Delsarte–Yudin bounds for 40 axes on ℝP⁷ with the Riesz repulsion 1/r²

N = 40 undirected axes in ℝ⁸ act as classical particles. Two at an angle θ have the distance r = sin θ. The energy E sums 1/r² over all 780 pairs, and E₀ is its minimum.

Bounds are rounded outwards (lower ones down, upper ones up). Gaps come from the printed bounds.

With t = cos²θ, a pair has f(t) = 1/(1 − t). The zonal polynomials of ℝP⁷ are P₁ = (8t − 1)/7, P₂ = (40t² − 20t + 1)/21, P₃ = (896t³ − 840t² + 180t − 5)/231, P₄ = (3840t⁴ − 5376t³ + 2240t² − 280t + 5)/429, … By the addition theorem, each structure factor S_k = 1 + (1/20) Σ_pairs P_k(t) is a sum of squares. For h = Σ c_k P_k,
E = 800 c₀ − 20 h(1) + Σ_pairs (f − h) + 20 Σ_(k≥1) c_k S_k,
so E₀ ≥ 800 c₀ − 20 h(1) if h ≤ f and c₁, c₂, … ≥ 0.

Where should h touch f? The uniform moments are ⟨t^j⟩ = 1/8, 3/80, 1/64, … If S₁ to S_m vanished, a particle's 39 partners would have Σ t^j = 40⟨t^j⟩ − 1 = 4, 1/2, −3/8, … up to j = m. Rule m, the Gauss or Radau quadrature for these sums, puts w partners at each root t of a polynomial. As f's derivatives are nonnegative, its Hermite interpolant there is an h ≤ f. Each has c_k ≥ 0, and proves E₀ ≥ 20 Σ w f. The last column is the rule's own 1 + Σ w P_(m+1)(t), which no real configuration can make negative. All entries are calculated from the unrounded t and w.
m | polynomial | t (w) | f(t) | lower bound | S_(m+1)
1 | 39t − 4 | 4/39 (39) | 1.114 | 869.14 | −0.17
2 | t(8t − 1) | 0 (7), 1/8 (32) | 1.000, 1.143 | 871.428 | 1.7
At m = 3, 4t² + 19t − 2 has a root outside (0, 1). Rule 2 has S₄ = 0.74, S₅ = 0.98, S₆ = 1.1, S₇ = 0.86, S₈ = 1.1, and nothing negative up to k = 14, so by duality those degrees add nothing.

For an explicit h of degree 2, round the nodes to 0, 0.12, 0.12 (doubled where h is tangent). Calculated unrounded and shown to 6 decimals, f's divided differences are
order 0: 1, 1.136364, 1.136364
order 1: 1.136364, 1.291322
order 2: 1.291322
h = 1 + 1.136364t + 1.291322t(t − 0.12)
= 1 + 0.981405t + 1.291322t²
= 1.1711 + 1.423683 P₁ + 0.677944 P₂.
Here f − h = t(t − 0.12)² f⁽³⁾(ξ)/6 ≥ 0, h(1) = 3.272727 and E₀ ≥ 871.42.

The best of 1000 numerical descents has, numerically, 5 kinds of site (16 + 8 + 8 + 4 + 4), with t from 0 to 0.249. Its verified energy gives 871.428 ≤ E₀ ≤ 871.863. Random positions average 936.00, so the correlation energy (the amount that the upper bound saves) is 64.14. Relative to the correlation energy, the gap is 4.2% at degree 1 and 0.68% at 2.

Of the remaining gap of 0.435, Σ (f − h) supplies 71.3% (all shares are uncertified, and from unrounded values). Here the trial's pairs are assigned to the relaxed optimum's nearest shell in t:
r | partners, relaxed | partners, trial | share of gap
0.935 | 32.0 | 36 | 69.9%
1.000 | 7.00 | 3 | 1.4%
The S_k supply 28.7%. Forbidding P_k at degree 2 adds the last column to the relative gap. A 0 means zero within the solvers' tolerance.
k | c_k | relaxed S_k | trial S_k | share of gap | loss
1 | 1.43 | 0 | 0.00012 | 0.8% | 143%
2 | 0.686 | 0 | 0.0088 | 27.9% | 3.6%

No slack term can exceed the gap, so a ground state has every r ≥ 0.63 (by interval bounds on the last f − h; the trial's least is 0.866) and S₁ ≤ 0.435/(20c₁) ≤ 0.016.